The one-dimensional soft-Coulomb model of H₄

Four electrons on a continuous line repel by w(r) = 1/√(r² + 1), in atomic units. Fixed nuclei of charges 1, 1, 1 and 1 at x = −3.75, −1.25, 1.25 and 3.75 attract each with v(x) = −1/√((x + 3.75)² + 1) − 1/√((x + 1.25)² + 1) − 1/√((x − 1.25)² + 1) − 1/√((x − 3.75)² + 1). E is the lowest triplet. Nuclear repulsion is not included.

Bounds, including those on v, orbital energies and Onsager's cost, are rounded outwards (lower ones down, upper ones up). Gaps and the percentage recovered come from the printed numbers.

Cutting the line at ±15 with Neumann conditions can only lower E, and v ≥ −0.276 outside. With one, two, three or four electrons out there, their repulsion dropped and the rest bounded as below, the energy is at least −3.968 − 0.276 = −4.244, −3.090 − 2 × 0.276 = −3.642, −1.768 − 3 × 0.276 = −2.596 or −4 × 0.276 = −1.104. So a lower bound for |x| < 15 holds on the whole line, up to −4.244.

At the nuclei, v(1.25) = −1/√26 − 1/√7.25 − 1 − 1/√7.25 = −1.939 and v(3.75) = −1/√57.25 − 1/√26 − 1/√7.25 − 1 = −1.700. Inside the cuts, orbitals 1 to 5 have energies of at least −1.768, −1.573, −1.349, −1.131, −0.824. Dropping w gives E ≥ −2 × 1.768 − 1.573 − 1.349 = −6.458.

Onsager: w is positive definite, so the four electrons with countercharges 0.8, 0.9, 0.9 and 0.8 at −3.75, −1.25, 1.25 and 3.75 have energy ≥ 0, self-terms included. In place of their repulsion, v becomes −0.2/√((x + 3.75)² + 1) − 0.1/√((x + 1.25)² + 1) − 0.1/√((x − 1.25)² + 1) − 0.2/√((x − 3.75)² + 1), at a cost of ½(4 + 0.8² + 0.9² + 0.9² + 0.8²)w(0) + 2.25w(2.5) + 1.44w(5) + 0.64w(7.5) ≤ 4.653. The new levels inside the cuts give E ≥ −2 × 0.225 − 0.164 − 0.078 − 4.653 = −5.345, recovering 54% of w's effect (about 2.08).

A preliminary trial state gives E ≤ −4.37. Bazley's inequality w ≥ P[P(w + c)⁻¹P]⁻¹P − c holds for any projection P and shift c > 0. If P keeps the orbital products with energy under the cutoff −4.37 + 6c, all others stay at or above −4.37, and a finite matrix gives the bound. Projected singly, the pairs in the orbitals (1,1,2,3), even or odd under exchange, would trade means for harmonic means:
pair | number | ⟨w⟩ | 1/⟨1/(w + 0.05)⟩ − 0.05
(1,1) even | 1 | 0.579 | 0.471
(1,2) odd | 1.5 | 0.460 − 0.143 ≈ 0.317 | 0.276
(1,2) even | 0.5 | 0.460 + 0.143 ≈ 0.603 | 0.497
(1,3) odd | 1.5 | 0.396 − 0.070 ≈ 0.326 | 0.284
(1,3) even | 0.5 | 0.396 + 0.070 ≈ 0.466 | 0.323
(2,3) odd | 1 | 0.406 − 0.122 ≈ 0.284 | 0.218
First order is about −6.458 + 0.579 + 1.5 × 0.317 + 0.5 × 0.603 + 1.5 × 0.326 + 0.5 × 0.466 + 0.284 ≈ −4.096. The cutoff −4.07 keeps 416 triplets and gives −4.388. The best trial state's main configurations in the first eight orbitals have these uncertified weights.
orbitals | energy | in that matrix's lowest state | in the best trial state
(1,1,2,3) | −2 × 1.768 − 1.573 − 1.349 = −6.458 | 0.5861 | 0.5784
(1,1,3,4) | −2 × 1.768 − 1.349 − 1.131 = −6.016 | 0.1788 | 0.1800
(1,1,2,5) | −2 × 1.768 − 1.573 − 0.824 = −5.933 | 0.1009 | 0.1016
(1,2,2,4) | −1.768 − 2 × 1.573 − 1.131 = −6.045 | 0.0266 | 0.0267
(1,2,3,3) | −1.768 − 1.573 − 2 × 1.349 = −6.039 | 0.0269 | 0.0266
(2,2,3,4) | −2 × 1.573 − 1.349 − 1.131 = −5.626 | 0.0226 | 0.0233
(1,1,4,5) | −2 × 1.768 − 1.131 − 0.824 = −5.491 | 0.0196 | 0.0203
all others | – | 0.0385 | 0.0431

Rayleigh–Ritz with walls at ±15 gives upper bounds, and gaps are relative to w's effect, 2.08.
c | cutoff | Neumann states | lower | upper | gap | time
0.05 | −4.07 | 416 | −4.3880 | −4.3797 | 0.40% | 0.37 s
0.2 | −3.17 | 1485 | −4.3839 | −4.3811 | 0.13% | 2.5 s
With fewer states, Neumann cuts at ±5 give −4.567 inside but only −5.439 outside, and walls there give −4.028. Neumann cuts at ±9 give −4.387 inside but only −4.459 outside, and walls there give −4.379. Altogether −4.3839 ≤ E ≤ −4.3811.

Moving the four nuclei gives:
spacings | nuclear repulsion | that plus E
1.5, 1.5, 1.5 | 3w(1.5) + 2w(3) + w(4.5) = 2.5135 | [−2.6440, −2.6371]
2, 2, 2 | 3w(2) + 2w(4) + w(6) = 1.9911 | [−2.7387, −2.7312]
2.5, 2.5, 2.5 | 3w(2.5) + 2w(5) + w(7.5) = 1.63857 | [−2.7454, −2.7425]
3, 3, 3 | 3w(3) + 2w(6) + w(9) = 1.3879 | [−2.7279, −2.7220]
4, 4, 4 | 3w(4) + 2w(8) + w(12) = 1.0587 | [−2.6884, −2.6862]
So along this path the total has a local minimum between (2, 2, 2) and (3, 3, 3).